Is the CCSD density matrix that of any state? Carbamic acid (CH₃NO₂) with C–N at 2.3 Å, (10e, 9o)

The model geometry is planar Cs, with these bond lengths in Å: C–N 1.35; C–O1 1.35; C–O2 1.20; N–H1 1.00; N–H2 1.00; O1–H3 0.97. Angles: O1–C–N 111°, O2–C–N 126°, H1–N–C 119°, H2–N–C 120°, H3–O1–C 109°. Dihedrals: O1–C–N–H1 180°, H3–O1–C–N 180°. From there C–N is set to 2.3 Å, the pieces moving rigidly. H is the Coulomb Hamiltonian of 10 electrons in the 9 natural orbitals of a ¹A′ CASSCF/cc-pVDZ solution, with 11 inner orbitals (10 a′, 1 a″) kept full. This finite model is defined by its integrals in double precision, and its lower bounds say nothing about the continuum.

Orbitals (Cs labels; main atomic weights):
1 (a″): π(C–O1); O1 2p 87%, C 2p 12%
2 (a′): σ(N–H2); N 2p 43%, H2 1s 36%
3 (a′): σ(C–O1); O1 2p 61%, C 2p 19%
4 (a″): π(C–O2); O2 2p 71%, C 2p 24%
5 (a′): σ(C–N); N 2p 46%, C 2p 25%
6 (a′): σ*(C–N); N 2p 36%, C 2p 26%, C 2s 19%
7 (a″): π*(C–O); C 2p 61%, O2 2p 27%
8 (a′): σ*(C–O1); C 2p 40%, O1 2p 24%
9 (a′): σ*(N–H2); H2 1s 58%, N 2p 27%

The determinant Φ with occupations |222220000⟩ lies at −243.6228 hartree. E is H's lowest singlet eigenvalue, in millihartree (mEh) from there, and −E will be called the correlation energy. Which positivity conditions do the CCSD moments break, and does that take the CCSD energy below E?

Energy bounds are rounded outwards (lower ones down, upper ones up), and the Hartree–Fock, MP2, CCSD and CCSD(T) energies towards E. The bounds' gaps, and the percentages that follow, come from the printed numbers.

⟨H⟩ is linear in the one- and two-electron density matrices (the moments), so its minimum under conditions that every state obeys is a lower bound, here certified in interval arithmetic. The minimizing moments are called the optimum. With annihilators a, occupations n = a†a and their total N, ⟨B†B⟩ ≥ 0 for any linear combination B of monomials aa (D), a†a† (Q) or a†a (G). For aaa (T1) or a†aa (T2), the three-electron terms cancel in ⟨B†B + BB†⟩ ≥ 0. The moments are spin-invariant, and obey the sum rules ⟨X(N − 10)⟩ = ⟨XS_z⟩ = 0 for X = 1 or a†a.

Full CI (2,688 ¹A′ functions) gives a state Ψ with the leading weights |222220000⟩ 0.854, |222202000⟩ 0.095, |222020200⟩ 0.020, |202220002⟩ 0.0057, |220220020⟩ 0.0049, |121220110⟩ 0.0048. Ψ proves E ≤ −147.524 and is numerically exact, so a lower bound's gap to that is its own slack. MP2, CCSD (iterated from the CISD amplitudes) and CCSD(T) are floating-point values for the same H, on the restricted Hartree–Fock solution that Φ relaxes to. Its HOMO–LUMO gap is 0.52 hartree. In mEh from Φ, it lies at −1.648, MP2 at −98.007, CCSD at −145.606 and CCSD(T) at −147.175.

The CCSD moments are symmetrized matrix elements between its left (Λ) and right states. They obey the sum rules and give its energy, but since the two states differ, squares need not be positive. Like the optima, they are uncertified. In this selection, n with no arrow counts both spins, and S is an orbital's spin.
rounded mean of | Ψ | CCSD | DQG+T1+T2 | DQG
n₁ | 1.989 | 1.991 | 1.989 | 1.982
n₂ | 1.983 | 1.983 | 1.983 | 1.981
n₃ | 1.977 | 1.979 | 1.977 | 1.973
n₄ | 1.952 | 1.953 | 1.952 | 1.946
n₅ | 1.795 | 1.800 | 1.795 | 1.795
n₆ | 0.206 | 0.202 | 0.206 | 0.221
n₇ | 0.058 | 0.056 | 0.059 | 0.059
n₈ | 0.021 | 0.020 | 0.022 | 0.025
n₉ | 0.017 | 0.016 | 0.017 | 0.019
a†₆↑a†₆↓a₅↓a₅↑ | −0.297 | −0.295 | −0.297 | −0.296
a†₇↑a†₇↓a₄↓a₄↑ | −0.148 | −0.147 | −0.148 | −0.155
a†₉↑a†₉↓a₂↓a₂↑ | −0.082 | −0.081 | −0.082 | −0.084
S₁·S₇ | −0.005 | −0.004 | −0.005 | −0.003
S₃·S₈ | −0.004 | −0.004 | −0.004 | −0.004

An eigenvalue is the least value of a condition's mean square over B with coefficients of norm 1. For the CCSD moments:
condition | eigenvalue | its operator B
D | −0.00017 | 0.48 a₆↓a₆↑ − 0.48 a₈↓a₆↑ + 0.48 a₈↑a₆↓ + 0.35 a₈↓a₈↑ − 0.23 a₉↓a₆↑ + …
Q | −0.00020 | 0.57 a†₄↑a†₄↓ − 0.51 a†₅↑a†₅↓ − 0.36 a†₃↑a†₅↓ + 0.36 a†₃↓a†₅↑ − 0.19 a†₂↑a†₅↓ + …
G | −0.00034 | 0.48 a†₄↑a₇↑ − 0.48 a†₄↓a₇↓ + 0.41 a†₅↑a₆↑ − 0.41 a†₅↓a₆↓ − 0.16 a†₅↑a₈↑ + …
T1 | −0.00003 | 0.52 a₈↑a₇↓a₁↑ + 0.49 a₇↓a₇↑a₃↑ − 0.42 a₈↑a₇↑a₁↓ + 0.30 a₇↑a₆↓a₄↑ − 0.27 a₇↓a₆↑a₄↑ + …
T2 | −0.0010 | 0.46 n₆↓a₅↑ + 0.46 n₆↑a₅↑ − 0.40 n₅↓a₅↑ − 0.40 a†₅↓a₆↓a₆↑ + 0.18 n₈↑a₅↑ + …

CCSD violates Q, for example on orbitals 4 [π(C–O2)] and 7 [π*(C–O)]. Take B₁ = a†₇↑a†₇↓ and B₂ = a†₄↑a†₄↓.
rounded mean of | Ψ | CCSD
B₁†B₁ = (1−n₇↑)(1−n₇↓) = 1 − n₇↑ − n₇↓ + n₇↑n₇↓ | 0.96642 | 0.96804
B₂†B₂ = (1−n₄↑)(1−n₄↓) = 1 − n₄↑ − n₄↓ + n₄↑n₄↓ | 0.02275 | 0.02243
B₁†B₂ = a₇↓a₇↑a†₄↑a†₄↓ = a†₄↑a†₄↓a₇↓a₇↑ | −0.14812 | −0.14746
In the last column the cross term's size exceeds the Cauchy–Schwarz limit √(0.96804×0.02243) = 0.14735. For B = 2B₁ + 13B₂, ⟨B†B⟩ = 4×0.96804 + 169×0.02243 − 52×0.14746 = −0.00509, against 0.00819 in Ψ.

CCSD violates G, for example on orbitals 1 [π(C–O1)], 5 [σ(C–N)], 6 [σ*(C–N)], 7 [π*(C–O)] and 8 [σ*(C–O1)]. Take B₁ = a†₇↑a₅↓, B₂ = a†₁↑a₈↓ and B₃ = a†₁↑a₆↓.
rounded mean of | Ψ | CCSD
B₁†B₁ = n₅↓(1−n₇↑) = n₅↓ − n₅↓n₇↑ | 0.872082 | 0.872743
B₂†B₂ = (1−n₁↑)n₈↓ = n₈↓ − n₁↑n₈↓ | 0.002153 | 0.001868
B₃†B₃ = (1−n₁↑)n₆↓ = n₆↓ − n₁↑n₆↓ | 0.000950 | 0.000361
B₁†B₂ = a†₅↓a₇↑a†₁↑a₈↓ = −a†₁↑a†₅↓a₈↓a₇↑ | 0.009713 | 0.008647
B₁†B₃ = a†₅↓a₇↑a†₁↑a₆↓ = a†₁↑a†₅↓a₇↑a₆↓ | −0.008946 | −0.008283
B₂†B₃ = (1 − n₁↑)a†₈↓a₆↓ | 0.000703 | 0.000641
For B = B₁ − 26B₂ + 64B₃, the last column gives ⟨B†B⟩ = 0.872743 + 676×0.001868 + 4096×0.000361 − 52×0.008647 − 128×0.008283 − 3328×0.000641 = −0.028949, against 2.228962 in Ψ.

The lower bounds L are:
conditions | L | gap over −E | seconds
DQ | −986.552 | 569% | 0.5
DQG | −157.302 | 6.6% | 0.7
DQG+T1 | −150.863 | 2.3% | 1.6
DQG+T1+T2 | −147.840 | 0.21% | 17
Each comes with an identity ⟨H⟩ − L = a sum of squares, which holds for any moments that obey the sum rules. Split by condition, the certificates found give, in mEh:
certificate | moments | D | Q | G | T1 | T2 | rounding | ⟨H⟩ − L
DQ | Ψ | 143.832 | 695.195 | – | – | – | 0.001 | 839.028
DQ | CCSD | 143.909 | 697.037 | – | – | – | 0.000 | 840.946
DQG | Ψ | 0.900 | 1.974 | 6.903 | – | – | 0.001 | 9.778
DQG | CCSD | 0.867 | 2.125 | 8.705 | – | – | −0.001 | 11.696
DQG+T1 | Ψ | 0.029 | 0.246 | 1.469 | 1.593 | – | 0.002 | 3.339
DQG+T1 | CCSD | 0.043 | 0.353 | 3.189 | 1.673 | – | −0.001 | 5.257
DQG+T1+T2 | Ψ | 0.005 | 0.005 | 0.101 | 0.003 | 0.200 | 0.002 | 0.316
DQG+T1+T2 | CCSD | 0.014 | 0.052 | 0.372 | 0.015 | 1.781 | 0.000 | 2.234

CCSD is at least 1.918 mEh above E (about 1.3% of −E), although no state has its moments. CCSD(T) is at least 0.349 mEh above E (about 0.24% of −E). MP2 is at least 49.517 mEh above E (about 34% of −E).